Anticommutation bounds for the Kitaev model in a field on a trivalent cage of 2 triangles, 3 quadrilaterals, 1 pentagon, 2 hexagons and 1 heptagon

With Pauli matrices X, Y, Z on 14 sites, H is the sum of
−XᵢXⱼ on i–j = 1–6, 2–3, 4–12, 5–7, 8–13, 9–10, 11–14
−YᵢYⱼ on i–j = 1–3, 2–10, 4–5, 6–7, 8–9, 11–12, 13–14
−ZᵢZⱼ on i–j = 1–2, 3–4, 5–6, 7–8, 9–14, 10–11, 12–13
−2Zᵢ on every site
Bound its lowest eigenvalue E₀.

Bounds, including those on the stars' eigenvalues, are rounded outwards (lower ones down, upper ones up). Percentages come from the printed bounds.

The 35 terms alone give E₀ ≥ −21×1 − 14×2 = −49. If strings P anticommute in pairs, (Σ cP)² = Σ c². Split H into such groups, and add up their minima:
  −X₁X₆ − Y₁Y₃ − 2Z₁ ≥ −√6
  −X₂X₃ − Y₂Y₁₀ − 2Z₂ ≥ −√6
  −X₄X₁₂ − Y₄Y₅ − 2Z₄ ≥ −√6
  −X₅X₇ − Y₆Y₇ − 2Z₇ ≥ −√6
  −X₈X₁₃ − Y₁₃Y₁₄ − 2Z₁₃ ≥ −√6
  −X₉X₁₀ − Y₈Y₉ − 2Z₉ ≥ −√6
  −X₁₁X₁₄ − Y₁₁Y₁₂ − 2Z₁₁ ≥ −√6
  the 14 terms left, one by one, ≥ −21
So E₀ ≥ −7×√6 − 7×1 − 7×2 ≥ −38.147.

Halving some terms between two groups does better:
  −0.5X₁X₆ − 0.5Y₁Y₃ − 2Z₁ ≥ −√4.5
  −0.5X₁X₆ − 0.5Y₆Y₇ − 2Z₆ ≥ −√4.5
  −0.5X₂X₃ − 0.5Y₁Y₃ − 2Z₃ ≥ −√4.5
  −0.5X₂X₃ − 0.5Y₂Y₁₀ − 2Z₂ ≥ −√4.5
  −0.5X₄X₁₂ − 0.5Y₄Y₅ − 2Z₄ ≥ −√4.5
  −0.5X₄X₁₂ − 0.5Y₁₁Y₁₂ − 2Z₁₂ ≥ −√4.5
  −0.5X₅X₇ − 0.5Y₄Y₅ − 2Z₅ ≥ −√4.5
  −0.5X₅X₇ − 0.5Y₆Y₇ − 2Z₇ ≥ −√4.5
  −0.5X₈X₁₃ − 0.5Y₈Y₉ − 2Z₈ ≥ −√4.5
  −0.5X₈X₁₃ − 0.5Y₁₃Y₁₄ − 2Z₁₃ ≥ −√4.5
  −0.5X₉X₁₀ − 0.5Y₂Y₁₀ − 2Z₁₀ ≥ −√4.5
  −0.5X₉X₁₀ − 0.5Y₈Y₉ − 2Z₉ ≥ −√4.5
  −0.5X₁₁X₁₄ − 0.5Y₁₁Y₁₂ − 2Z₁₁ ≥ −√4.5
  −0.5X₁₁X₁₄ − 0.5Y₁₃Y₁₄ − 2Z₁₄ ≥ −√4.5
  the 7 terms left, one by one, ≥ −7
So E₀ ≥ −14×√4.5 − 7×1 ≥ −36.699.

Or split H into stars, each with the field on a site and half of each of its bonds. Their lowest eigenvalues are at least −2.599 for {1…14}, so E₀ ≥ −36.386.

From above, take a stabilizer state with Z₁ = Z₂ = Z₃ = Z₄ = Z₅ = Z₆ = Z₇ = Z₈ = Z₉ = Z₁₀ = Z₁₁ = Z₁₂ = Z₁₃ = Z₁₄ = +1. Then Z₁Z₂ = Z₁·Z₂ = +1, Z₃Z₄ = Z₃·Z₄ = +1, Z₅Z₆ = Z₅·Z₆ = +1, Z₇Z₈ = Z₇·Z₈ = +1, Z₉Z₁₄ = Z₉·Z₁₄ = +1, Z₁₀Z₁₁ = Z₁₀·Z₁₁ = +1 and Z₁₂Z₁₃ = Z₁₂·Z₁₃ = +1. The other 14 terms average 0, as each anticommutes with one of these (X₁X₆ with Z₁, X₂X₃ with Z₂, X₄X₁₂ with Z₄, X₅X₇ with Z₅, X₈X₁₃ with Z₈, X₉X₁₀ with Z₉, X₁₁X₁₄ with Z₁₁, Y₁Y₃ with Z₁, …). So E₀ ≤ −14×2 − 7×1 = −35.

A Lanczos vector on 16,384 states certifies E₀ ≤ −36.14893. Relative to that upper bound, the groups are 1.5% off, the stars 0.66% and the stabilizer state 3.2%. A moment bound minimizes ⟨H⟩ requiring only ⟨O†O⟩ ≥ 0, for O in the span of 1 and:
  the 42 single Paulis (287 moments after symmetry): E₀ ≥ −36.725, 1.6% off
  the 35 terms, knowing only which anticommute (Lovász): E₀ ≥ −36.374, 0.62% off
  the terms, with their true products (539 moments, 0.1 s): E₀ ≥ −36.189, 0.11% off

Uncertified means of each type of term:
term | Lovász | last relaxation | a ground state
XX | 0.192 | 0.168 | 0.162
YY | 0.192 | 0.168 | 0.162
ZZ | 0.962 | 0.952 | 0.948
Z | 0.962 | 0.971 | 0.973